An electron in a layer with image forces and an electric field: local-energy bounds

In effective atomic units, H = −½ d²/dz² − 0.25/z + 5z − 0.25/(1 − z) acts in the 1D continuum region 0 < z < 1, with ψ = 0 on both walls. Each wall attracts the electron through one image charge, and images of images are neglected. The electric force is 5, towards the left wall. Bound E, the lowest level, from both sides.

Bounds are rounded outwards (lower ones down, upper ones up). Gaps come from the printed numbers.

Put z = x and write ψ = f(x). On 0 < x < 1,
  Hf = [−(2x − 2x²)f″ − (1 − 20x² + 20x³)f]/(4x − 4x²).
The boundary conditions are f(0) = 0 and f(1) = 0. If f > 0 inside, E lies between the extremes of the local energy e = Hf/f (Barta). For e to stay finite, f needs f″(0) = −½f′(0) and f″(1) = ½f′(1).

Degree 4 allows:
  f = x(1 − x)(4 + 3x − 3x²) = 4x − x² − 6x³ + 3x⁴,
  f′ = 4 − 2x − 18x² + 12x³,
  f″ = −2 − 36x + 36x²,
  (4x − 4x²)·Hf = 69x² − 58x³ − 31x⁴ − 100x⁵ + 180x⁶ − 60x⁷,
  e = (69 + 80x + 60x² − 60x³)/(16 + 12x − 12x²).
Expand both polynomials in x^j(1 − x)^(3 − j):
j | numerator | denominator | ratio
0 | 69 | 16 | 4.31
1 | 287 | 60 | 4.78
2 | 427 | 60 | 7.12
3 | 149 | 16 | 9.31
The denominators are positive, so f has no other zero and e is a weighted mean of the ratios. Rows 0 and 3, rounded outwards, prove 4.31 ≤ E ≤ 9.32.

Degree 8 does better:
  f = x(1 − x)(88 + 66x − 120x² − 22x³ + 101x⁴ − 55x⁵ + 10x⁶) = 88x − 22x² − 186x³ + 98x⁴ + 123x⁵ − 156x⁶ + 65x⁷ − 10x⁸,
  f′ = 88 − 44x − 558x² + 392x³ + 615x⁴ − 936x⁵ + 455x⁶ − 80x⁷,
  f″ = −44 − 1116x + 1176x² + 2460x³ − 4680x⁴ + 2730x⁵ − 560x⁶,
  (4x − 4x²)·Hf = 2166x² − 2638x³ − 4866x⁴ + 10877x⁵ − 8984x⁶ + 7015x⁷ − 6690x⁸ + 4420x⁹ − 1500x¹⁰ + 200x¹¹,
  e = (2166 + 1694x − 3644x² + 1895x³ − 1550x⁴ + 2020x⁵ − 1100x⁶ + 200x⁷)/(352 + 264x − 480x² − 88x³ + 404x⁴ − 220x⁵ + 40x⁶).
Expand both polynomials in x^j(1 − x)^(7 − j):
j | numerator | denominator | ratio
0 | 2166 | 352 | 6.1534
1 | 16856 | 2728 | 6.1789
2 | 52006 | 8496 | 6.1212
3 | 84895 | 13792 | 6.1554
4 | 79280 | 12852 | 6.1687
5 | 43196 | 7016 | 6.1568
6 | 12976 | 2108 | 6.1556
7 | 1681 | 272 | 6.1801
Rows 2 and 7, rounded outwards, prove 6.1212 ≤ E ≤ 6.1802. Subdivision sharpens that to 6.1508 ≤ E ≤ 6.1802, with e least near x = 0.33.

The next level is Δ ≈ 14.5 higher. Polynomials fitted to flatten e about a numerical solution's energy, checked exactly, give:
degree | lower | upper | gap/Δ | seconds
6 | 5.98 | 6.35 | 0.026 | 0.008
8 | 6.1517 | 6.1588 | 4.9e-4 | 0.01
10 | 6.15522 | 6.15537 | 1.0e-5 | 0.02
12 | 6.1552903 | 6.1552944 | 2.8e-7 | 0.02

At E ≈ 6.155 the eigenfunction's series begins x − 0.25x² − 2.11x³ + 1.15x⁴ + 1.18x⁵, and f/88 begins x − 0.25x² − 2.11x³ + 1.11x⁴ + 1.40x⁵. The printed f of degree 8 has ⟨z⟩ ≈ 0.4772, against 0.4772 for the eigenfunction (both uncertified). Its bounds are 0.0020 Δ apart, while its mean energy is only 5.0e-8 Δ above E (from unrounded values).

The lowest level of H + gz is concave in g, with slope ⟨z⟩. Local-energy bounds put it above 6.202986 at g = 0.1, above 6.107553 at g = −0.1 and below 6.155293 at g = 0. The two chords give 0.47693 ≤ ⟨z⟩ ≤ 0.47740.